The best shape of cluster for the spinless t–V model on the square lattice at n = 2/5

Spinless fermions move on an infinite two-dimensional lattice. The bond vectors, in the lattice basis, are (1,0), (0,1). Each site has four bonds.

  H = Σ_bonds [−t T_ij + V n_i n_j],

with T_ij = c†_i c_j + h.c. and n_i = c†_i c_i. Here t = 1 and V = 1.5. There are n = 2/5 fermions per site, and e is the ground-state energy per site.

Which of these clusters of five sites gives the highest lower bound on e? Sites are named by position, so 10 is the site at (1,0).
  (a) 00 01 02 10 12
  (b) 01 02 10 11 21
  (c) 01 10 11 12 21
  (d) 00 01 02 10 11

Bounds are rounded outwards (lower ones down, upper ones up). Gaps come from the printed numbers.

Averaging a ground state over the lattice's symmetries keeps its energy and gives equivalent terms equal means. So if a cluster operator h has the same total coefficient, for each type of term, as one cell of H − μ Σ n_i, then e − 0.4μ = ⟨h⟩, which is at least the lowest level λ of h over all sectors of particle number. Each bound has its own best μ, and a cluster's means refer to a mixture of the lowest states of h with the right density. A cell has two bonds, so with the sites numbered as listed, equal weights are:
cluster | bonds | shape | weight of a bond | of a site
(a) | 12 14 23 35 | path | 1/2 | 1/5
(b) | 12 14 34 45 | tree | 1/2 | 1/5
(c) | 13 23 34 35 | star | 1/2 | 1/5
(d) | 12 14 23 25 45 | 4-ring, one dangling site | 2/5 | 1/5

Upper bounds come from trial states. Uncorrelated sites, filled at random, have energy 0.48. A Hartree–Fock state in a doubled cell (densities that differ by up to 0.40 on equivalent sites) gives e ≤ −0.4445. Separate strips holding 9/10 of the bonds, in matrix-product states of bond dimension 120, give e ≤ −0.4417. A gap is the distance from a lower bound to −0.4445, relative to the energy 0.48 + 0.4445 = 0.9245 gained over the uncorrelated sites.

Each bound is at its best μ. N lists the particle numbers in one optimal mixture, with uncertified probabilities.
cluster | equal weights | optimized weights | gap | N | seconds
(a) | −1.2706 | −1.1631 | 78% | 2 | <0.1
(b) | −1.1503 | −0.9437 | 54% | 1 (0.27), 2 (0.46), 3 (0.27) | <0.1
(c) | −0.7934 | −0.7919 | 38% | 1 (0.67), 4 (0.33) | <0.1
(d) | −0.9771 | −0.7972 | 38% | 1 (0.14), 2 (0.72), 3 (0.14) | <0.1

Cluster (c) is best either way. More bonds do not settle it: (d) has 5, against 4 in (c). Reweighting helps (b) most, by 0.2066.

The weights of (a), at μ = 0, round to
  h = −1.52(T_12 + T_23)/2 − 0.48(T_14 + T_35)/2 + 1.86(n_1 n_2 + n_2 n_3)/2 + 1.14(n_1 n_4 + n_3 n_5)/2 + 0.11 n_2 − 0.11(n_4 + n_5)/2.
With 0, 1, 2, … fermions the lowest levels are about 0.00, −1.05, −1.163, −0.97, 0.16, 3.00. The proved minimum gives e ≥ −1.1631.

The weights of (d), at μ = 1.05, round to
  h = −1.05(T_12 + T_25)/2 − 0.84(T_14 + T_45)/2 − 0.11 T_23 + 1.4(n_1 n_2 + n_2 n_5)/2 + 0.87(n_1 n_4 + n_4 n_5)/2 + 0.73 n_2 n_3 − 0.52(n_1 + n_5)/2 − 0.37 n_2 − 0.1 n_3 − 0.06 n_4.
The levels are about 0.00, −1.220, −1.218, −1.211, −0.30, 1.95. The proved minimum gives e ≥ −1.2205 + 1.05 × 0.4 = −0.8005. A separate certificate, not shown, has less rounded coefficients, and its own minimum over all particle numbers gives −0.7972.

For (c), at μ = 1.24, h is the sum over rows of the coefficient times the average of the operators.
operators | equal share | mean at equal shares (uncertified) | optimized coefficient, rounded
n_i, total −1.24:
  n_1, n_2, n_4, n_5 | 4/5 | 0.41 | −0.89
  n_3 | 1/5 | 0.38 | −0.35
The terms that leave no choice add −2(T_13 + T_23 + T_34 + T_35)/4 + 3(n_1 n_3 + n_2 n_3 + n_3 n_4 + n_3 n_5)/4.
The levels are about 0.00, −1.288, −1.18, −1.19, −1.287, 1.76. The proved minimum gives e ≥ −1.2883 + 1.24 × 0.4 = −0.7923. A separate certificate with less rounded coefficients gives −0.7919. Equal weights let ⟨n_1⟩ exceed ⟨n_3⟩ by 0.03, and the optimum brings both to about 0.40.

The gap 0.3474 of (c) splits among the terms of H by the difference of their uncertified means:
term | coefficient per site | mean in the bound | in the best trial state | part of the gap
T_ij | −2 | 0.4470 | 0.3549 | 0.184
n_i n_j | 3 | 0.0340 | 0.0884 | 0.163

Two shapes can share H, each adding its own λ. Pairing (c) with (d) gives −0.7898, and pairing it with (a) or (b) gains nothing at this precision.

Result: −0.7898 ≤ e ≤ −0.4445, a gap of 37%. The lower bound comes from pairing (c) with (d), by a separate certificate that is not shown.

With V tripled, the optimized bounds become (a) −1.0265, (b) −0.7826, (c) −0.7044 and (d) −0.5993, so now (d) is best.